Beyond T2 with three-electron density matrices: the cyanomethyl anion (H₂CCN⁻) with C2–N at 2 Å, (6e, 6o)

The model geometry is Cs, with these bond lengths in Å: C1–C2 1.39; C2–N 1.19; C1–H1, C1–H2 1.09. Angles: C1–C2–N 180°, H1–C1–C2 119°, H1–C1–H2 116°. From there C2–N is set to 2 Å, the pieces moving rigidly. H is the Coulomb Hamiltonian of 6 electrons in the 6 natural orbitals of a ¹A′ CASSCF/cc-pVDZ solution, with 8 inner orbitals (7 a′, 1 a″) kept full. This finite model is defined by its integrals in double precision, and its lower bounds say nothing about the continuum.

Orbitals (Cs labels; main atomic weights):
1 (a′): π(C2–N); N 2p 86%, C2 2p 12%
2 (a′): σ(C2–N); N 2p 35%, C2 2p 34%, C2 2s 28%
3 (a″): π(C2–N); N 2p 53%, C2 2p 44%
4 (a″): π*(C2–N); C2 2p 50%, N 2p 47%
5 (a′): σ*(C2–N); N 2p 64%, C2 2s 17%
6 (a′): π*(C1–C2, C2–N); C2 2p 51%, C1 2p 21%, non-valence 16%

The determinant Φ with occupations |222000⟩ lies at −130.9405 hartree. E is H's lowest singlet eigenvalue, in millihartree (mEh) from there, and −E will be called the correlation energy. How much of the gap that the two-electron conditions leave do the four three-electron conditions close, and which of them matter?

Energy bounds are rounded outwards (lower ones down, upper ones up). The gaps and percentages that follow come from the printed numbers, except the last sentence's shares, which are rounded to add up to 100%.

⟨H⟩ is linear in the one- and two-electron density matrices (the moments), so its minimum under conditions that every state obeys is a lower bound, here certified in interval arithmetic. The minimizing moments are called the optimum. With annihilators a, occupations n = a†a and their total N, ⟨B†B⟩ ≥ 0 for any linear combination B of monomials aa (D), a†a† (Q) or a†a (G). For aaa (T1) or a†aa (T2), the three-electron terms cancel in ⟨B†B + BB†⟩ ≥ 0. The moments are spin-invariant, and obey the sum rules ⟨X(N − 6)⟩ = ⟨XS_z⟩ = 0 for X = 1 or a†a.

Full CI (95 ¹A′ functions) gives a state Ψ with the leading weights |222000⟩ 0.744, |220200⟩ 0.132, |211110⟩ 0.039, |202020⟩ 0.017, |112011⟩ 0.016, |121101⟩ 0.015. Ψ proves E ≤ −207.151 and is numerically exact, so a lower bound's gap to that is its own slack. With two-electron moments alone:
conditions | E ≥ | gap | gap over −E | seconds
DQG | −225.86 | 18.709 | 9.0% | 0.07
DQG+T1 | −217.81 | 10.659 | 5.1% | 0.1
DQG+T1+T2 | −210.22 | 3.069 | 1.5% | 0.6

T1 and T2 each ask only that a sum of two squares be positive. With three-electron moments as further unknowns, each square can be held positive alone: ⟨B†B⟩ ≥ 0 for B of type aaa (D3) and a†a†a† (Q3), which add up to T1, and a†aa (E3) and a†a†a (F3), which add up to T2. The sum rules, now also with X = a†a†aa, tie the 20 electron triples to the 15 pairs. The unknowns grow from 204 to 1,579, and the new conditions are matrices of these sizes, by spatial symmetry.
operators | a′ | a″
D3, Q3, spin 1/2 | 36 | 34
D3, Q3, spin 3/2 | 8 | 12
E3, F3, spin 1/2 | 112 | 104
E3, F3, spin 3/2 | 44 | 46

Each line below adds some of them to DQG+T1+T2. An eigenvalue is the least value of a condition's mean square over B with coefficients of norm 1, and the last column has those below −10⁻⁵ of the conditions left out, at the optimum found. That optimum is uncertified. Its three-electron moments do not enter ⟨H⟩ and need not be unique, so one violated inequality can sometimes be mended at no cost, even where the whole condition cannot.
added | E ≥ | gap over −E | share of the DQG+T1+T2 gap closed | seconds | eigenvalues
D3 and Q3 | −210.22 | 1.5% | 0% | 3.4 | E3 −0.019, F3 −0.020
E3 | −208.031 | 0.42% | 71% | 4.3 | D3 −0.00016, Q3 −0.0018, F3 −0.0020
F3 | −207.994 | 0.41% | 73% | 4.4 | D3 −0.00097, Q3 −0.00011, E3 −0.0018
E3 and F3 | −207.639 | 0.24% | 84% | 5.2 | D3 −0.00008, Q3 −0.00008
all four | −207.631 | 0.23% | 84% | 5.5 | –

With D3 and Q3, the optimum violates F3, for example on orbitals 1 [π(C2–N)], 2 [σ(C2–N)], 3 [π(C2–N)], 4 [π*(C2–N)], 5 [σ*(C2–N)] and 6 [π*(C1–C2, C2–N)]. Take B₁ = a†₄↑a†₅↑a₃↓, B₂ = a†₃↑a†₅↑a₄↓ and B₃ = a†₁↑a†₂↑a₆↓.
rounded mean of | Ψ | optimum
B₁†B₁ = n₃↓(1−n₄↑)(1−n₅↑) = n₃↓ − n₃↓n₄↑ − n₃↓n₅↑ + n₃↓n₄↑n₅↑ | 0.7611 | 0.7542
B₂†B₂ = (1−n₃↑)n₄↓(1−n₅↑) | 0.1404 | 0.1422
B₃†B₃ = (1−n₁↑)(1−n₂↑)n₆↓ | 0.0026 | 0.0019
B₁†B₂ = −(1−n₅↑)a†₃↑a†₃↓a₄↓a₄↑ | 0.3223 | 0.3217
B₁†B₃ = a†₃↓a₅↑a₄↑a†₁↑a†₂↑a₆↓ = a†₁↑a†₂↑a†₃↓a₆↓a₅↑a₄↑ | 0.0086 | 0.0138
B₂†B₃ = a†₄↓a₅↑a₃↑a†₁↑a†₂↑a₆↓ = a†₁↑a†₂↑a†₄↓a₆↓a₅↑a₃↑ | 0.0038 | 0.0016
For B = B₁ − 2B₂ − 3B₃, the last column gives ⟨B†B⟩ = 0.7542 + 4×0.1422 + 9×0.0019 − 4×0.3217 − 6×0.0138 + 12×0.0016 = −0.0103, against 0.0509 in Ψ. T2 lets this pass, because the optimum's ⟨BB†⟩ is about 8.1, which makes up for it. Imposing this 3×3 block alone gains next to nothing.

With F3, the optimum violates E3, for example on orbitals 1 [π(C2–N)], 2 [σ(C2–N)], 3 [π(C2–N)], 4 [π*(C2–N)], 5 [σ*(C2–N)] and 6 [π*(C1–C2, C2–N)]. Take B₁ = a†₄↓a₄↑a₃↑, B₂ = a†₄↓a₅↑a₂↑ and B₃ = a†₄↓a₆↑a₁↑.
rounded mean of | Ψ | optimum
B₁†B₁ = n₃↑n₄↑(1−n₄↓) = n₃↑n₄↑ − n₃↑n₄↑n₄↓ | 0.011302 | 0.011889
B₂†B₂ = n₂↑(1−n₄↓)n₅↑ | 0.004846 | 0.005015
B₃†B₃ = n₁↑(1−n₄↓)n₆↑ | 0.002383 | 0.002296
B₁†B₂ = (1−n₄↓)a†₃↑a†₄↑a₅↑a₂↑ | 0.003350 | 0.003246
B₁†B₃ = (1−n₄↓)a†₃↑a†₄↑a₆↑a₁↑ | 0.000382 | 0.000351
B₂†B₃ = (1−n₄↓)a†₂↑a†₅↑a₆↑a₁↑ | −0.002826 | −0.003008
For B = B₁ − 3B₂ − 4B₃, the last column gives ⟨B†B⟩ = 0.011889 + 9×0.005015 + 16×0.002296 − 6×0.003246 − 8×0.000351 − 24×0.003008 = −0.000716, against 0.002064 in Ψ. T2 lets this pass, because the optimum's ⟨BB†⟩ is about 0.0068, which makes up for it. Imposing this 3×3 block alone gains next to nothing.

The optima can be compared with Ψ. In this selection, n with no arrow counts both spins, and S is an orbital's spin.
rounded mean of | Ψ | all four | DQG+T1+T2 | DQG
n₁ | 1.929 | 1.927 | 1.921 | 1.904
n₂ | 1.872 | 1.870 | 1.862 | 1.853
n₃ | 1.636 | 1.637 | 1.639 | 1.629
n₄ | 0.364 | 0.364 | 0.362 | 0.379
n₅ | 0.132 | 0.134 | 0.142 | 0.151
n₆ | 0.067 | 0.069 | 0.074 | 0.084
a†₄↑a†₄↓a₃↓a₃↑ | −0.342 | −0.340 | −0.338 | −0.342
a†₅↑a†₅↓a₂↓a₂↑ | −0.152 | −0.152 | −0.156 | −0.163
a†₆↑a†₆↓a₁↓a₁↑ | −0.090 | −0.090 | −0.092 | −0.109
S₄·S₅ | −0.030 | −0.030 | −0.032 | −0.041
S₂·S₃ | −0.029 | −0.030 | −0.032 | −0.042

So −207.631 ≤ E ≤ −207.151. The three-electron conditions divide the gap by about 3.069/0.480 = 6.4, for 9.2 times the run time. What is left is the sum of the certificate's squares in Ψ. In the one found, before rounding, F3 holds 51%, E3 holds 45%, Q3 holds 3% and the others 1%.